Order of two Bloch levels at k = (1, 0, 0) in a body-centred orthorhombic lattice with space group Ibca

A particle in the infinite continuum has H = −∇² + V, with

V = 12 C₁ − 6 C₂
C₁ = sin 2x cos y sin z
C₂ = sin 3x sin 2y cos z

The coordinates are the phases bᵢ·r of the conventional cell's reciprocal basis, so ∇² = ∂x² + 1.5∂y² + 2∂z², with energies in units of ħ²b₁²/2m. Reciprocal vectors G = (h, j, l) have integer entries with h + j + l even, and |G|² = h² + 1.5j² + 2l².

At Bloch vector k = (1, 0, 0), sector A is even under (x, y, z) → (−x, y, z + π) and (x, y + π, −z), and odd under (x + π, −y, z). Sector B is even under (x, y + π, −z), and odd under (−x, y, z + π) and (x + π, −y, z). Bound their lowest levels, E_A and E_B, and Δ = E_B − E_A.

Bounds are rounded outwards (lower ones down, upper ones up). Percentages, and bounds on Δ for this V, come from the printed numbers.

Term by term V ≥ −(12×1 + 6×1) = −18, and subdividing the cell proves V ≥ v = −12.1.

Sector A has symmetrized waves of kinetic energy 1, 4.5, 7, …, of which 16 are needed.

function | kinetic energy t | mean square
f₁ = cos x | 1 | 1/2
f₂ = sin x cos y sin z | 4.5 | 1/8
f₃ = cos x cos 2y | 7 | 1/4
f₄ = cos 3x | 9 | 1/2
f₅ = cos x cos 2z | 9 | 1/4
f₆ = sin 2x sin 2y cos z | 12 | 1/8
f₇ = sin 3x cos y sin z | 12.5 | 1/8
f₈ = cos 2x sin y sin 2z | 13.5 | 1/8
f₉ = cos 3x cos 2y | 15 | 1/4
f₁₀ = cos x cos 2y cos 2z | 15 | 1/8
f₁₁ = cos 3x cos 2z | 17 | 1/4
f₁₂ = cos 3x cos 2y cos 2z | 23 | 1/8
f₁₃ = sin 4x sin 2y cos z | 24 | 1/8
f₁₄ = cos 4x sin y sin 2z | 25.5 | 1/8
f₁₅ = cos 2x sin 3y sin 2z | 25.5 | 1/8
f₁₆ = cos 4x sin 3y sin 2z | 37.5 | 1/8

C₁f₁ = (1/2) f₂ + (1/2) f₇
C₂f₁ = (1/2) f₆ + (1/2) f₁₃
Vf₁ = 6 f₂ − 3 f₆ + 6 f₇ − 3 f₁₃
C₁f₂ = (1/8) f₁ + (1/8) f₃ − (1/8) f₄ − (1/8) f₅ − (1/8) f₉ − (1/8) f₁₀ + (1/8) f₁₁ + (1/8) f₁₂
C₂f₂ = (1/8) f₈ − (1/8) f₁₄ + (1/8) f₁₅ − (1/8) f₁₆
Vf₂ = 1.5 f₁ + 1.5 f₃ − 1.5 f₄ − 1.5 f₅ − 0.75 f₈ − 1.5 f₉ − 1.5 f₁₀ + 1.5 f₁₁ + 1.5 f₁₂ + 0.75 f₁₄ − 0.75 f₁₅ + 0.75 f₁₆

So f₁ has energy θ = 1, and squared couplings (after normalization) w₂ = 6²/4 = 9, w₆ = 3²/4 = 2.25, w₇ = 6²/4 = 9 and w₁₃ = 3²/4 = 2.25. Orthogonal to f₁ and f₂, H ≥ t + v ≥ 7 − 12.1 = −5.1. So E = −6.34 is a lower bound if the Schur complement of H − E on f₁ and f₂ is nonnegative. Each other function lowers that by at most the product of its couplings over t + v − E, which leaves 1/2 × [[a, b], [b, c]], with
a = 7.34 − 2.25/6.24 − 9/6.74 − 2.25/18.24 ≥ 5.52
c = 2.71 − 1.125/1.24 − 3.375/3.24 − 0.140625/7.74 − 1.6875/9.24 − 1.125/11.24 − 0.5625/17.24 − 0.28125/19.74 − 0.140625/31.74 ≥ 0.408
b = 1.5
As a > 0 and ac ≥ b², E_A ≥ −6.34. From above, f₁ + u f₂ has energy (1 + 3 u + 1.125 u²)/(1 + 0.25 u²), and u = −1.1 gives E_A ≤ −0.72.

Sector B starts at t = 1, 4.5, 7, …, of which 16 are needed.

function | t | mean square
g₁ = sin x | 1 | 1/2
g₂ = cos x cos y sin z | 4.5 | 1/8
g₃ = sin x cos 2y | 7 | 1/4
g₄ = sin 3x | 9 | 1/2
g₅ = sin x cos 2z | 9 | 1/4
g₆ = cos 2x sin 2y cos z | 12 | 1/8
g₇ = cos 3x cos y sin z | 12.5 | 1/8
g₈ = sin 2x sin y sin 2z | 13.5 | 1/8
g₉ = sin 3x cos 2y | 15 | 1/4
g₁₀ = sin x cos 2y cos 2z | 15 | 1/8
g₁₁ = sin 3x cos 2z | 17 | 1/4
g₁₂ = sin 3x cos 2y cos 2z | 23 | 1/8
g₁₃ = cos 4x sin 2y cos z | 24 | 1/8
g₁₄ = sin 4x sin y sin 2z | 25.5 | 1/8
g₁₅ = sin 2x sin 3y sin 2z | 25.5 | 1/8
g₁₆ = sin 4x sin 3y sin 2z | 37.5 | 1/8

C₁g₁ = (1/2) g₂ − (1/2) g₇
C₂g₁ = (1/2) g₆ − (1/2) g₁₃
Vg₁ = 6 g₂ − 3 g₆ − 6 g₇ + 3 g₁₃
C₁g₂ = (1/8) g₁ + (1/8) g₃ + (1/8) g₄ − (1/8) g₅ + (1/8) g₉ − (1/8) g₁₀ − (1/8) g₁₁ − (1/8) g₁₂
C₂g₂ = (1/8) g₈ + (1/8) g₁₄ + (1/8) g₁₅ + (1/8) g₁₆
Vg₂ = 1.5 g₁ + 1.5 g₃ + 1.5 g₄ − 1.5 g₅ − 0.75 g₈ + 1.5 g₉ − 1.5 g₁₀ − 1.5 g₁₁ − 1.5 g₁₂ − 0.75 g₁₄ − 0.75 g₁₅ − 0.75 g₁₆

Here θ = 1, and w₂ = 6²/4 = 9, w₆ = 3²/4 = 2.25, w₇ = 6²/4 = 9 and w₁₃ = 3²/4 = 2.25. Keeping g₁ and g₂, with E = −6.34 below 7 − 12.1:
a = 7.34 − 2.25/6.24 − 9/6.74 − 2.25/18.24 ≥ 5.52
c = 2.71 − 1.125/1.24 − 3.375/3.24 − 0.140625/7.74 − 1.6875/9.24 − 1.125/11.24 − 0.5625/17.24 − 0.28125/19.74 − 0.140625/31.74 ≥ 0.408
b = 1.5
As a > 0 and ac ≥ b², E_B ≥ −6.34. From above, g₁ + u g₂ has energy (1 + 3 u + 1.125 u²)/(1 + 0.25 u²), and u = −1.1 gives E_B ≤ −0.72.

So far −5.62 ≤ Δ ≤ 5.62, which leaves the order open. Now let P project on a sector's n functions of least kinetic energy, listed above or not. Ritz's upper bound ignores the rest. Schur's lower bound keeps the couplings to them, but lowers V to −12.1 among them. Aronszajn's lowers W = V + 12.1 ≥ 0 to WP(PWP)⁻¹PW, and also bounds the second level, which Temple's inequality needs.

sector | n | Ritz (upper) | Schur | Aronszajn | Temple | (upper − best lower)/splitting | time
A | 1 | 1.00 | −8.69 | −7.89 | no bound | 1.1×10⁵% | 3 ms
A | 3 | −0.87 | −5.49 | −4.32 | no bound | 4.4×10⁴% | 4 ms
A | 7 | −1.37 | −4.19 | −3.47 | −9.54 | 2.7×10⁴% | 6 ms
A | 16 | −2.29 | −2.53 | −2.50 | −3.10 | 2669% | 8 ms
A | 37 | −2.423 | −2.437 | −2.437 | −2.511 | 178% | 9 ms
A | 84 | −2.43375 | −2.43397 | −2.43397 | −2.43649 | 2.8% | 26 ms
A | 185 | −2.43393733 | −2.43393818 | −2.43393818 | −2.43395570 | 0.011% | 0.1 s
A | 302 | −2.43393809 | −2.43393811 | −2.43393814 | −2.43393837 | 0.00025% | 0.3 s
B | 1 | 1.00 | −8.69 | −7.89 | no bound | 1.1×10⁵% | 4 ms
B | 3 | −0.87 | −5.49 | −4.32 | no bound | 4.4×10⁴% | 4 ms
B | 7 | −1.38 | −4.16 | −3.47 | −9.93 | 2.7×10⁴% | 7 ms
B | 17 | −2.32 | −2.49 | −2.47 | −2.93 | 1907% | 8 ms
B | 38 | −2.4180 | −2.4283 | −2.4278 | −2.4913 | 125% | 9 ms
B | 85 | −2.42585 | −2.42611 | −2.42611 | −2.42911 | 3.3% | 25 ms
B | 188 | −2.42607056 | −2.42607118 | −2.42607118 | −2.42608452 | 0.0079% | 0.1 s
B | 302 | −2.42607111 | −2.42607113 | −2.42607115 | −2.42607142 | 0.00025% | 0.2 s

Hence 0.00786696 ≤ Δ ≤ 0.00786700, and A is lower. Among all the levels at this k (uncertified), E_A is band 1 and E_B is band 2.

First-order perturbation theory gives Δ = 0, missing the splitting. Second order gives 1 − 9/3.5 − 2.25/11 − 9/11.5 − 2.25/23 ≈ −2.6564 for A, which is provably too low, by about 2828% of |Δ|. For B it gives 1 − 9/3.5 − 2.25/11 − 9/11.5 − 2.25/23 ≈ −2.6564, which is provably too low, by about 2928% of |Δ|.

By Hellmann–Feynman, ⟨C⟩ is a level's slope in that term's amplitude. Every term has mean 0 in f₁ and g₁. The means in the converged states are uncertified.

term | mean in state A | in state B
C₁ | −0.49 | −0.49
C₂ | 0.05 | 0.05

Removing any one term leaves a proved |Δ| ≤ 0.000001.